Error bounds on the dipole moment μ_z of quintet VH

VH has a bond of 1.69 Å, with z pointing from V to H. Ĥ is the Coulomb Hamiltonian of 6 electrons (18 more are frozen) in 7 orbitals: 6σ² 1δ¹ 7σ¹ 3π² of Hartree–Fock (ROHF) in def2-TZVP, and the 2 virtual combinations closest to the MINAO space. Its rounded integrals define a finite-basis problem, not the continuum one. Energies are in mEh, with totals counted from E(ROHF) = −943.431 Eh. The spin-averaged Fock levels are 6σ −377 (74% on H), 1δ −89/224, 7σ −88 (90% on V), 3π −79 (100% on V) and 8σ 280 (87% on V). Percentages are uncertified weights of orbitals on atoms and, below, of vectors in excitations i → a of the ROHF determinant (only the largest are listed).

ψ is the lowest of 35 ⁵A₂ states (in C₂v), and A is the dipole moment μ_z, Σqz over all charges q, about the centre of nuclear charge (in D). Operators are projected on these states. Atomic orbitals are the valence MINAO functions, projected on the active orbitals and Löwdin-orthogonalized. Enclose ⟨A⟩ in ψ from the means E, a and standard deviations σ, Δ of Ĥ, A in trial states φ: Ritz vectors in the Hartree–Fock determinant's Krylov spaces. A sharp floor under the second level may be used. Bounds are rounded outwards. Widths are taken from the printed bounds; other table entries, intermediate steps and diagnostics use unrounded values.

As an exception, ratios quoted in the text come from the printed numbers. Bounds on sin θ are rounded up, and the worst-case cos θ down.

The one-electron matrix of A has the rounded eigenvalues −7.38, 0.34, 0.35, 0.36, 0.46 (×2), 4.07, and the frozen electrons add 6.15. Filling the unrounded ones from either end with 5 up spins and 1 down spin gives A₋ = −7.2 ≤ A ≤ A₊ = 16. Shell by shell, ROHF gives 6.148 (frozen electrons) − 2×6.578 (6σ) + 0.348 (1δ) + 3.384 (7σ) + 2×0.463 (3π) ≈ −2.35. The determinant's Δ² = 2×2.14² (6σ → 8σ) + 1.70² (6σ → 7σ) + 0.846² (7σ → 8σ) ≈ 3.57², and its σ² = 50.6² is 71% 6σ² → 8σ², 10% 6σ 7σ → 8σ² and 9.4% 6σ² → 7σ 8σ. The second ⁵A₂ level (86% 3π² → 1δ 8σ), rounded down, is β = 62. A verified Cholesky factorization of Ĥ − β plus a rank-one term proves that only ψ lies below it (this step needs the whole matrix, and is not timed below).

Write ψ = φ cos θ + χ sin θ, with χ ⊥ φ. Any admixture of levels above β adds to the spread of φ's energy, so (Temple, Eckart) tan θ ≤ σ/(β − E), which for Krylov 2 is 17.11/(62 + 2.6): at worst, sin θ = 0.256 and cos θ = 0.9666. If B ⪰ 0 has mean b in φ, Cauchy–Schwarz gives ⟨B⟩ ≥ ⟨ψ|B|φ⟩²/b ≥ (b cos θ − Δ sin θ)²/b for a positive bracket (Weinhold). Here a = −2.31 and Δ = 3.506. For B = A + 7.2 the bracket is 4.89×0.9666 − 3.506×0.256 = 3.83, so ⟨A⟩ ≥ −7.2 + 3.83²/4.89 ≈ −4.3. For B = 16 − A the bracket is 18.31×0.9666 − 3.506×0.256 = 16.80, so ⟨A⟩ ≤ 16 − 16.80²/18.31 ≈ 0.6.

The same steps for each trial state, with the milliseconds taken to find it, give:
φ | dimension | ms | E | σ | a | Δ | sin θ ≤ | lower | upper
ROHF | 1 | <0.1 | 0.0 | 50.6 | −2.35 | 3.57 | 0.633 | −6.8 | 8.3
Krylov 2 | 2 | 0.8 | −2.6 | 17.1 | −2.31 | 3.51 | 0.256 | −4.3 | 0.6
Krylov 4 | 4 | 1 | −3.4 | 2.11 | −2.14 | 3.65 | 0.0323 | −2.38 | −1.88
Krylov 6 | 6 | 2 | −3.4 | 1.25 | −2.15 | 3.65 | 0.0191 | −2.30 | −2.00
Krylov 8 | 8 | 2 | −3.4 | 0.0944 | −2.156 | 3.65 | 0.00145 | −2.167 | −2.145

The ROHF value, −2.3491, is first excluded by Krylov 6, and Krylov 8 proves that correlation in this space raises ⟨A⟩ by 0.182 to 0.205 D. ⟨A⟩ is negative, as Krylov 4 is the first to prove, so that the H end is the negative one. The width at Krylov 8 is 11% of 0.193, the distance from ROHF's −2.349 to the uncertified true −2.156.

Diagonalization (uncertified) gives E₀ = −3.39 and ⟨A⟩ = −2.1559, and locates the slack. For some of the trial states, the table compares the bound on sin θ that an exact E₀ would allow with the true value, and then shows what the error χ is made of and how much it changes ⟨A⟩:
φ | E − E₀ | Eckart's √((E − E₀)/(β − E₀)) | true sin θ | χ | unsigned cosine of χ and (A − a)φ | linear term, sin 2θ ⟨χ, Aφ⟩ | ⟨A⟩ − a
Krylov 2 | 0.78 | 0.11 | 0.051 | 92% singles | 0.39 | 0.14 | 0.16
Krylov 4 | 0.014 | 0.015 | 0.0083 | 96% singles | 0.31 | −0.019 | −0.019
Krylov 6 | 0.0021 | 0.0058 | 0.0025 | 76% singles | 0.33 | −0.0060 | −0.0060
Krylov 8 | 2.5×10⁻⁵ | 0.00062 | 0.00029 | 60% singles | 0.081 | 0.00017 | 0.00017

At Krylov 4, the bound on sin θ is 3.9 times the truth: it allows for an error only 65.4 above E₀, while the root-mean-square excitation is 254.

With Krylov 8's sin θ ≤ 0.00145, other observables are bounded too:
observable | range | ROHF | a | Δ | lower | upper
spin population of H, n↑ − n↓ on that atom for the largest S_z | [−1, 1] | 0.1115 | 0.0672 | 0.501 | 0.0657 | 0.0687
inverse-distance sum at V, Σ1/r over the active electrons, with r measured from the V nucleus (in a₀⁻¹) | [3.92, 5.85] | 4.0559 | 4.0753 | 0.243 | 4.0746 | 4.0761

Varying V–H, with new orbitals, Krylov 8 gives:
V–H | β − E | σ | sin θ ≤ | range | a | Δ | lower | upper
1.50 Å | 92 | 0.0924 | 0.00101 | [−6.7, 14.7] | −1.775 | 3.83 | −1.783 | −1.767
1.69 Å | 65 | 0.0944 | 0.00145 | [−7.2, 16] | −2.156 | 3.65 | −2.167 | −2.145
1.90 Å | 48 | 0.142 | 0.00296 | [−7.7, 17.1] | −2.705 | 3.57 | −2.726 | −2.683
2.00 Å | 43 | 0.163 | 0.00381 | [−8, 17.5] | −3.010 | 3.57 | −3.038 | −2.982

So ⟨A⟩ falls at each step from 1.50 Å to 2.00 Å.